A particle in a hexomino with one partition

A · ·
B C D
E F ·

A to F are unit squares. A wall of zero thickness stands between C and F. Bound the lowest eigenvalue λ of the continuum −∇² in the lettered region, with ψ = 0 on its walls. Is the five-point finite-difference eigenvalue a bound here?

Bounds are rounded outwards (lower ones down, upper ones up). Gaps and percentages come from the printed bounds.

Enlarging the region lowers λ, so the enclosing 3×3 box gives λ ≥ π²(1/9 + 1/9) ≥ 2.193. Rounding it into a disc of the same area 6 also lowers it (Faber–Krahn), so λ ≥ 2.4048²π/6 ≥ 3.028. Along a wall-to-wall chord of length ℓ, the kinetic energy is at least π²/ℓ² per unit probability. Summed over the axis-parallel chords through a point, 1/ℓ² is 1/9 + 1/9 = 2/9 in B; 1/9 + 1/4 = 13/36 in E; 1/9 + 1 = 10/9 in A, C and D; 1/4 + 1 = 5/4 in F. So λ ≥ 2π²/9 ≥ 2.193.

The inscribed 1×3 rectangle ABE gives λ ≤ 10π²/9 ≤ 10.97. A better trial state mixes the normalized ground states of three rectangles, each extended by zero: u₁ on ABE (1×3, level 10.97), u₂ on BCD (3×1, level 10.97) and u₃ on EF (2×1, level 12.34). Where they overlap, (∫uᵢuⱼ, ∫∇uᵢ·∇uⱼ) is (0.256, 0.563) for u₁u₂; (0.214, 0.767) for u₁u₃. These are rounded to the safe side, and ψ = 10u₁ + 9u₂ + 4u₃ has ∫ψ² ≥ 260.2 and ∫|∇ψ|² ≤ 2345.71, so λ ≤ 9.016.

Hersch's method gives each shared edge its own number p, and adds p∫ψ² over that edge to the energy on one side and −p∫ψ² on the other, which changes nothing in total. Each square then separates into intervals with these Robin coefficients at their ends (∞ at walls), and λ is at least the lowest square's level. The table gives each interval's two coefficients and its ground state, with rounded constants and coordinates measured within the square, and adds up the exact levels, each rounded down.

square | x ends: ground state | y ends: ground state | level ≥
A | (∞, ∞): sin(πx) | (−1.9, ∞): sinh(1.80(1−y)) | 9.86 − 3.24 = 6.62
B | (∞, 1.8): sin(2.25x) | (0.4, 1.9): cos(1.28y − 0.30) | 5.04 + 1.63 = 6.67
C | (−1.8, 1.9): sinh(1.80(1−x) + 1.8) | (∞, ∞): sin(πy) | −3.24 + 9.86 = 6.62
D | (−1.9, ∞): sinh(1.80(1−x)) | (∞, ∞): sin(πy) | −3.24 + 9.86 = 6.62
E | (∞, 1.9): sin(2.27x) | (∞, −0.4): sin(1.26y) | 5.14 + 1.59 = 6.73
F | (−1.9, ∞): sinh(1.80(1−x)) | (∞, ∞): sin(πy) | −3.24 + 9.86 = 6.62

Hence λ ≥ 6.62, set by A, C, D and F. Subdividing tightens this. Each row below uses the optimal p on its grid for the lower bound, and Rayleigh–Ritz with piecewise biquadratic functions for the upper one. Graded parts grow as 1:3:5:… from both ends.

parts per side | numbers p | functions | lower | upper | gap/upper | time
1 | 5 | 11 | 6.68 | 7.96 | 16% | 8 ms
2 equal | 34 | 69 | 6.80 | 7.73 | 12% | 10 ms
4 equal | 164 | 329 | 7.09 | 7.61 | 6.8% | 30 ms
8 equal | 712 | 1425 | 7.28 | 7.55 | 3.6% | 70 ms
8 graded | 712 | 1425 | 7.40 | 7.52 | 1.6% | 80 ms
16 graded | 2960 | 5921 | 7.466 | 7.502 | 0.48% | 0.3 s

The certificate's 6.62 closes 80% of the gap between Faber–Krahn's 3.028 and the upper bound 7.502.

On a box, the five-point Laplacian always underestimates λ. On this region it gives, in floating point:

spacing | inner points | eigenvalue | verdict
1/2 | 11 | 7.703 | too high
1/3 | 34 | 7.906 | too high
1/4 | 69 | 7.888 | too high
1/6 | 175 | 7.804 | too high
1/8 | 329 | 7.742 | too high
1/12 | 781 | 7.669 | too high
1/16 | 1425 | 7.629 | too high
1/24 | 3289 | 7.586 | too high

So it is not a lower bound here.